A moment bootstrap for the ionic Hubbard model on a chain with four-rings and five sites per cell at n = 3/5

Spin-½ electrons move on an infinite one-dimensional lattice with sites A, B, C, D and E in each cell. Each cell's bonds, with the far end's cell offset in brackets, are of four types:
  α: A–E
  β: B–C, C–D
  γ: B–E, D–E
  δ: A–E(1), E–A(1)
Coordination numbers are 3 for A, 2 for B, C and D, and 5 for E.

  H = −Σ_bonds t T_ij + Σ_sites [U d_i + ε n_i],

with T_ij = Σ_σ (c†_iσ c_jσ + h.c.), n_i = n_i↑ + n_i↓ and d_i = n_i↑ n_i↓. Here t = 1 and U = 4; ε = −1 on A, B and D; ε = 1 on C and E. There are n = 3/5 electrons per site, or 3 per cell, and e is the ground-state energy per site. Which families of operators raise the lower bound on e most?

Bounds on e are rounded outwards (lower ones down, upper ones up). Gaps and percentages come from the rounded bounds.

For any operators O_a, the matrix ⟨O_a† O_b⟩ is positive semidefinite. The expectation values (moments) of a ground state averaged over the symmetries of H obey this. So the least energy of all symmetric moments that do, and that have the given density, is a lower bound, which a sum of squares certifies. Sites are named by position, so B1 is site B of cell 1. The equations of motion
  [c↑(A1), H] = −[c↑(E0) + c↑(A1) + c↑(E1) + c↑(E2)] + 4 n↓(A1) c↑(A1),
  [c↑(B0), H] = −[c↑(B0) + c↑(C0) + c↑(E0)] + 4 n↓(B0) c↑(B0),
  [c↑(C0), H] = −[c↑(B0) + c↑(D0)] + c↑(C0) + 4 n↓(C0) c↑(C0)
suggest which O to try.

Positive density matrices on single bonds, kept throughout, give e ≥ −1.73214. At that optimum the amplitudes g = ⟨c†_i↑ c_j↑⟩ around site E have Σg² = 3 × 0.3657² + 2 × 0.3015² ≈ 0.583, above Pauli's limit ⟨n↑⟩(1 − ⟨n↑⟩) = 0.340 × 0.660 ≈ 0.224. Operators are taken from windows: those of radius 0 to 4, counted in bonds, around the site C0 hold 1, 3, 4, 7 and 11 sites. Taking as O every c_i and c†_i in the largest window gives −1.39164. That optimum has Σg² = 3 × 0.189² + 2 × 0.188² ≈ 0.178. The site is empty, spin up, spin down or doubly occupied with probabilities 0.48914, 0.255155, 0.255155 and 0.00055, for which Cauchy–Schwarz allows 0.255155(√0.48914 + √0.00055)² ≈ 0.133, so no state has these moments. Adding b_iσ = (2n_i,−σ − 1)c_iσ gives −1.24025. With windows of radius 0, 1, 2, 3 and 4 this bound is −1.73214, −1.73214, −1.69901, −1.27929 and −1.24025.

Upper bounds come from trial states. Uncorrelated sites, filled at random so as to minimize just the on-site terms, have energy −0.6. A Hartree–Fock state in a doubled cell (local spins up to 0.37, hardly any net spin) gives e ≤ −1.10375. Matrix-product states of bond dimension 16, 40 and 100 give e ≤ −1.15175, −1.16294 and −1.16641. A gap is the distance from a lower bound to −1.16641, relative to the energy −0.6 + 1.16641 = 0.56641 gained over the uncorrelated sites.

Each round now tries every remaining family and keeps the best. One-site operators fill the window of radius 4, and the others that of radius 3, which has 7 bonds. Here a pair i, j is a bond; a triple i, j, k is any three connected sites; l is two bonds from i; ñ_i = n_i − 1; S is the spin. Adjoints and all spin components are included. The 3-site ρ is the density matrix of the sites A0 B0 E0, B0 C0 D0 and A0 E0 A1. A ground state also has ⟨[H, O]⟩ = 0, which is tried for number-conserving O of low degree whose equation needs no new moments. Trials above a size limit were skipped. Each entry is the rise of the rounded lower bound, in percent of the distance 0.07384 from −1.24025 to the upper bound, and 0 stands for anything under 0.05.
family | new moments at first | round 1 | round 2 | round 3 | round 4 | round 5
{n_i, n_i², S_i, c†_i c_j} | 190 | 3.4 | 0 | 0.1 | 0.1 | not tried
{c_i c_i, c_i c_j} | 63 | 0 | 0 | 0 | 0.1 | 0
ñ_i c_j | 138 | 24.5 | 2.3 | 1.5 | 1.6 | kept
S_i c_j | 148 | 36.6 | kept | kept | kept | kept
c†_i c_j c_j | 134 | 10.2 | 1.1 | 0.9 | 1.3 | not tried
S_i S_j | 21 | 0 | 0 | 0 | 0 | 0
ñ_i b_j | 138 | 14.6 | 0.8 | 0.8 | 0.9 | not tried
c†_i c_j c_k | 865 | 21.8 | 5.7 | kept | kept | kept
c_i c_l | 51 | 0 | 0 | 0.1 | 0.1 | 0
3-site ρ | 194 | 15.0 | 1.9 | 0.7 | 0.9 | 0.4
⟨[H, O]⟩ = 0 | 0 | 4.7 | 3.7 | 7.8 | kept | kept
Once c†_i c_j c_k is in, the gain from ⟨[H, O]⟩ = 0 grows from 3.7% to 7.8%. Most of what ñ_i c_j offered in round 1 is also supplied by S_i c_j. Most of what c†_i c_j c_k offered in round 1 is also supplied by S_i c_j.

In the ladder each row adds to those above it. The last columns are some uncertified means at one optimum. Sums and limits use their unrounded values.
added | moments | largest matrix | seconds for this solve alone | lower bound | gap | T_ij on α | T_ij on γ | T_ij on δ | S_i·S_j on γ | S_i·S_j on δ | Σg² | its Cauchy–Schwarz limit
bonds only | 48 | 4 | <0.1 | −1.73214 | 99.9% | 1.463 | 1.206 | 1.463 | −0.142 | −0.241 | 0.583 | 0.218
c_i | 66 | 11 | <0.1 | −1.39164 | 40% | 0.756 | 0.753 | 0.756 | −0.126 | −0.203 | 0.178 | 0.133
b_i | 113 | 22 | <0.1 | −1.24025 | 13% | 0.689 | 0.672 | 0.694 | −0.247 | −0.172 | 0.146 | 0.164
S_i c_j | 261 | 36 | 0.2 | −1.21326 | 8.3% | 0.703 | 0.663 | 0.681 | −0.059 | −0.049 | 0.144 | 0.173
c†_i c_j c_k | 1222 | 114 | 6 | −1.20904 | 7.5% | 0.699 | 0.654 | 0.679 | −0.053 | −0.052 | 0.142 | 0.172
⟨[H, O]⟩ = 0 | 1222 | 114 | 5 | −1.20329 | 6.5% | 0.677 | 0.610 | 0.666 | −0.046 | −0.048 | 0.131 | 0.166
ñ_i c_j | 1348 | 128 | 6 | −1.20210 | 6.3% | 0.673 | 0.608 | 0.661 | −0.045 | −0.047 | 0.129 | 0.165
3-site ρ | 1442 | 128 | 6 | −1.20180 | 6.2% | 0.673 | 0.609 | 0.659 | −0.045 | −0.047 | 0.129 | 0.165
all the others at once | 2094 | 156 | 11 | −1.20092 | 6.1% | 0.674 | 0.606 | 0.662 | −0.045 | −0.050 | 0.129 | 0.165
A spin with five neighbours has Σ_j S_i·S_j ≥ −1.75. In the row 'b_i', site E holds a spin with probability 0.436, which allows −0.763, yet the sum is −0.999. The later rows respect this to 0.01 at that site.

From the bound −1.20180 after round 5, leaving out c_i costs 0.03902; b_i costs 0.03453; ⟨[H, O]⟩ = 0 costs 0.00588; c†_i c_j c_k costs 0.00479; S_i c_j costs 0.00307; ñ_i c_j costs 0.00083; 3-site ρ costs 0.00030.

The gap 0.03451 of the best bound splits among the terms of H by the difference of their uncertified means:
term | coefficient per site | mean in the bound | in the best trial state | part of the gap
d_i on A | 0.8 | 0.02602 | 0.02899 | 0.0024
n_i on A | −0.2 | 0.73188 | 0.78696 | −0.0110
d_i on B and D | 1.6 | 0.02170 | 0.02201 | 0.0005
n_i on B and D | −0.4 | 0.76783 | 0.75234 | 0.0062
d_i on C | 0.8 | 0.01111 | 0.01039 | −0.0006
n_i on C | 0.2 | 0.30265 | 0.29432 | −0.0017
d_i on E | 0.8 | 0.02680 | 0.02414 | −0.0021
n_i on E | 0.2 | 0.42982 | 0.41403 | −0.0032
T_ij on α bonds | −0.2 | 0.67409 | 0.65397 | 0.0040
T_ij on β bonds | −0.4 | 0.84412 | 0.83052 | 0.0054
T_ij on γ bonds | −0.4 | 0.60647 | 0.65749 | −0.0204
T_ij on δ bonds | −0.4 | 0.66175 | 0.52447 | 0.0549
These approximate parts add up to 0.0344.

Result: −1.20092 ≤ e ≤ −1.16641, a gap of 6.1%. The best mean-field energy found, −1.10375, is too high by 0.06266 to 0.09717.